A trapped particle with a non-parabolic dispersion

(a) A particle on the line has the energy K + x², with ħ = 1 and K = p⁴/4 + p²/2, where p is its momentum. Enclose its lowest level, written E₀.
(b) As in (a), with K = 9p⁴ + p²/2.

Bounds are rounded outwards (lower ones down, upper ones up). Gaps and percentages come from the rounded numbers as printed.

(a) In momentum space the trap acts as the kinetic energy and K as the potential. Renaming p as x gives H = −d²/dx² + V. Here V = x⁴/4 + x²/2. The ground state has no node, so work among even states. By symmetry all formulas are written for x > 0.

For real W(x), integrating ‖ψ′ + Wψ‖² by parts gives H = A†A + U, with A = d/dx + W and U = V + W′ − W² (W(0) = 0 leaves no boundary term). As A†A ≥ 0, E₀ ≥ inf U, and a number lies under U if the difference can be written with no negative term.

With W = ax, U = x⁴/4 + (1/2 − a²)x² + a, and inf U is largest near a = 0.885. For W = 5x/6,
  W′ = 5/6 and W² = 25x²/36
  U = x⁴/4 − 7x²/36 + 5/6
  U − 119/150 = x⁴/4 − 7x²/36 + 1/25 = (1/4)(x² − 2/5)² + x²/180 ≥ 0
so E₀ ≥ 119/150 > 0.79333.

With W = bx² + ax, U = (1/4 − b²)x⁴ − 2abx³ + (1/2 − a²)x² + 2bx + a, and inf U is largest near a = 0.875 and b = 0.125. For W = x²/8 + 7x/8,
  W′ = x/4 + 7/8 and W² = x⁴/64 + 7x³/32 + 49x²/64
  U = 15x⁴/64 − 7x³/32 − 17x²/64 + x/4 + 7/8
  U − 7/8 = 15x⁴/64 − 7x³/32 − 17x²/64 + x/4 = x(x − 1)²(15x/64 + 1/4) ≥ 0
so E₀ ≥ 7/8 = 0.875.

Upper bound. The mean energy of any trial state is at least E₀. The state ψ = e^(−ax²/2) has ⟨xⁿ⁺²⟩/⟨xⁿ⟩ = (n + 1)/(2a), and kinetic energy a/2. So ⟨H⟩ = a/2 + 3/(16a²) + 1/(4a), which has a minimum near a = 1.09, and a = 9/8 gives E₀ ≤ 9/16 + 4/27 + 2/9 = 403/432 < 0.93288.

A more flexible state does better. Take ψ = (1 + 3x²/10)φ with φ = e^(−3x²/4), so that ψ′/φ = −9x³/20 − 9x/10. Averaging over the normalized φ², ⟨xⁿ⁺²⟩/⟨xⁿ⟩ = (n + 1)/3, so ⟨x²⟩ = 1/3, ⟨x⁴⟩ = 1/3, ⟨x⁶⟩ = 5/9 and ⟨x⁸⟩ = 35/27. Then
  norm = ⟨9x⁴/100 + 3x²/5 + 1⟩ = 3/100 + 1/5 + 1 = 123/100
  kinetic = ⟨81x⁶/400 + 81x⁴/100 + 81x²/100⟩ = 9/80 + 27/100 + 27/100 = 261/400
  potential = ⟨9x⁸/400 + 39x⁶/200 + 11x⁴/20 + x²/2⟩ = 7/240 + 13/120 + 11/60 + 1/6 = 39/80
and E₀ ≤ (261/400 + 39/80)/(123/100) = 38/41 < 0.92683.

So 0.87500 ≤ E₀ ≤ 0.92683, a gap of 5.6% of the zero-point energy. Numerically (uncertified) E₀ ≈ 0.926258. On the same scale the lower bounds 0.79333 and 0.87500 miss it by 14% and 5.5%, and the upper bounds 0.93288 and 0.92683 by 0.71% and 0.062%.

(b) Here V = 9x⁴ + x²/2.

With W = ax, U = 9x⁴ + (1/2 − a²)x² + a, and inf U is largest near a = 2.16. For W = 2x,
  W′ = 2 and W² = 4x²
  U = 9x⁴ − 7x²/2 + 2
  U − 13/8 = 9x⁴ − 7x²/2 + 3/8 = 9(x² − 7/36)² + 5/144 ≥ 0
so E₀ ≥ 13/8 = 1.625.

With W = bx² + ax, U = (9 − b²)x⁴ − 2abx³ + (1/2 − a²)x² + 2bx + a, and inf U is largest near a = 2.06 and b = 1.02. For W = 11x²/12 + 25x/12,
  W′ = 11x/6 + 25/12 and W² = 121x⁴/144 + 275x³/72 + 625x²/144
  U = 1175x⁴/144 − 275x³/72 − 553x²/144 + 11x/6 + 25/12
  U − 2 = (x − 3/5)²(1175x²/144 + 475x/81 + 25/108) + 35x³/324 + x²/36 ≥ 0
so E₀ ≥ 2.

Upper bound. The state ψ = e^(−ax²/2) has ⟨xⁿ⁺²⟩/⟨xⁿ⟩ = (n + 1)/(2a), and kinetic energy a/2. So ⟨H⟩ = a/2 + 27/(4a²) + 1/(4a), which has a minimum near a = 3.06, and a = 3 gives E₀ ≤ 3/2 + 3/4 + 1/12 = 7/3 < 2.334.

A more flexible state does better. Take ψ = (1 + 9x²/8)φ with φ = e^(−9x²/4), so that ψ′/φ = −81x³/16 − 9x/4. Averaging over the normalized φ², ⟨xⁿ⁺²⟩/⟨xⁿ⟩ = (n + 1)/9, so ⟨x²⟩ = 1/9, ⟨x⁴⟩ = 1/27, ⟨x⁶⟩ = 5/243 and ⟨x⁸⟩ = 35/2187. Then
  norm = ⟨81x⁴/64 + 9x²/4 + 1⟩ = 3/64 + 1/4 + 1 = 83/64
  kinetic = ⟨6561x⁶/256 + 729x⁴/32 + 81x²/16⟩ = 135/256 + 27/32 + 9/16 = 495/256
  potential = ⟨729x⁸/64 + 2673x⁶/128 + 81x⁴/8 + x²/2⟩ = 35/192 + 55/128 + 3/8 + 1/18 = 1201/1152
and E₀ ≤ (495/256 + 1201/1152)/(83/64) = 6857/2988 < 2.295.

So 2.000 ≤ E₀ ≤ 2.295, a gap of 13% of the zero-point energy. Numerically (uncertified) E₀ ≈ 2.2917. On the same scale the lower bounds 1.625 and 2.000 miss it by 29% and 13%, and the upper bounds 2.334 and 2.295 by 1.8% and 0.14%.